Intermediate Hamiltonians for the Lorentzian-screened Coulomb potential

In the continuum in three dimensions, H = −½∇² + V(r) in atomic units, with V(r) = −1/(r(1 + 0.004r²)). Bound the lowest level E with ℓ = 1, by splitting off a solvable Coulomb Hamiltonian H₀ and projecting the rest on N functions. Errors, in brackets, are relative to the binding energy.

Bounds are rounded outwards (lower ones down, upper ones up), and the Sturmians' κ and Z in the safe direction. Errors come from the printed numbers.

Write H = H₀ + W with W > 0. By Cauchy–Schwarz, W ≥ Σ|i⟩(B⁻¹)ᵢⱼ⟨j| for any N functions, where Bᵢⱼ = ⟨i|1/W|j⟩. Bazley takes H₀'s lowest eigenstates, so the levels are bounded below by those of an N×N matrix, but capped at the first level of H₀ that is left out. Ritz's upper bound uses ⟨i|W|j⟩ in place of B⁻¹. Integrals and eigenvalues are enclosed in interval arithmetic, and errors are measured from the middle of a validated node count's interval. The tables give that matrix's lowest eigenvalue, the cap, and the resulting bounds.

For ℓ = 1, −0.108012210 < E < −0.108012209, and the next level is between −0.027637 and −0.027636. The base potential −1.05/r leaves W = (1.05 − 250/(250 + r²))/r. H₀'s levels begin −441/3200, −49/800 and −441/12800, and its first two reduced radial functions are r²e^(−21r/40) and (1 − 7r/40)r²e^(−7r/20). In the first, ⟨1/W⟩ ≈ 33.8962, whose inverse 0.0295018 replaces ⟨W⟩ ≈ 0.0298276. For N = 2, with normalized functions, B ≈ [[33.89621, 0.8618510], [0.8618510, 29.87943]] and B⁻¹ ≈ [[0.0295235, −0.000851584], [−0.000851584, 0.0334924]].
N | matrix's lowest | cap | lower | Ritz | lower, next level
1 | −0.108311 | −49/800 | −0.10832 (0.28%) | −0.107984 (0.026%) | −0.0613 (122%)
2 | −0.108298 | −441/12800 | −0.10830 (0.27%) | −0.107990 (0.021%) | −0.0345 (25%)
3 | −0.108296 | −0.02205 | −0.10830 (0.27%) | −0.107991 (0.020%) | −0.02775 (0.41%)
4 | −0.108296 | −49/3200 | −0.10830 (0.27%) | −0.107991 (0.020%) | −0.02775 (0.41%)
6 | −0.108296 | −441/51200 | −0.10830 (0.27%) | −0.107991 (0.020%) | −0.02775 (0.41%)

Bound Coulomb states are not complete, but the Sturmians Sₙ, which are r² e^(−κr) times Laguerre polynomials orthonormal in the weight 1/r, are. With a base −Z/r, they make H₀ + ½κ² diagonal, with entries κ(n + 2) − Z for n = 0, 1, …. Projecting W on Sₙ/r then proves E ≥ −½κ² if that diagonal plus B⁻¹ is positive, and no omitted entry is negative. Any Z ≥ 1 keeps W positive, and Z is taken about as large as the omitted entries allow. The Ritz column uses its own κ, at which −½κ² is its result. For N = 1, κ = 0.464849 and Z = 1.39 give the entries −0.460302 and 0.004547, and B⁻¹ ≈ 0.4603032 lifts the first to 1.2×10⁻⁶. For N = 2, κ = 0.464791 and Z = 1.85 give the entries −0.920418, −0.455627 and 0.009164. Then B ≈ [[1.0820931546, 0.072111878746], [0.072111878746, 1.0046907717]], and the sum [[0.0081584009, −0.066648755], [−0.066648755, 0.54448786]] has determinant 9.4×10⁻⁸.
N | κ | Z | lower | Sturmian Ritz | time
1 | 0.464849 | 1.39 | −0.108043 (0.029%) | −0.1057 (2.1%) | 0.1 s
2 | 0.464791 | 1.85 | −0.1080154 (0.0030%) | −0.1080027 (0.0088%) | 0.3 s
3 | 0.46478502 | 2.3 | −0.10801256 (0.00032%) | −0.1080065 (0.0053%) | 0.5 s
From below, one Sturmian beats the best result with six bound states.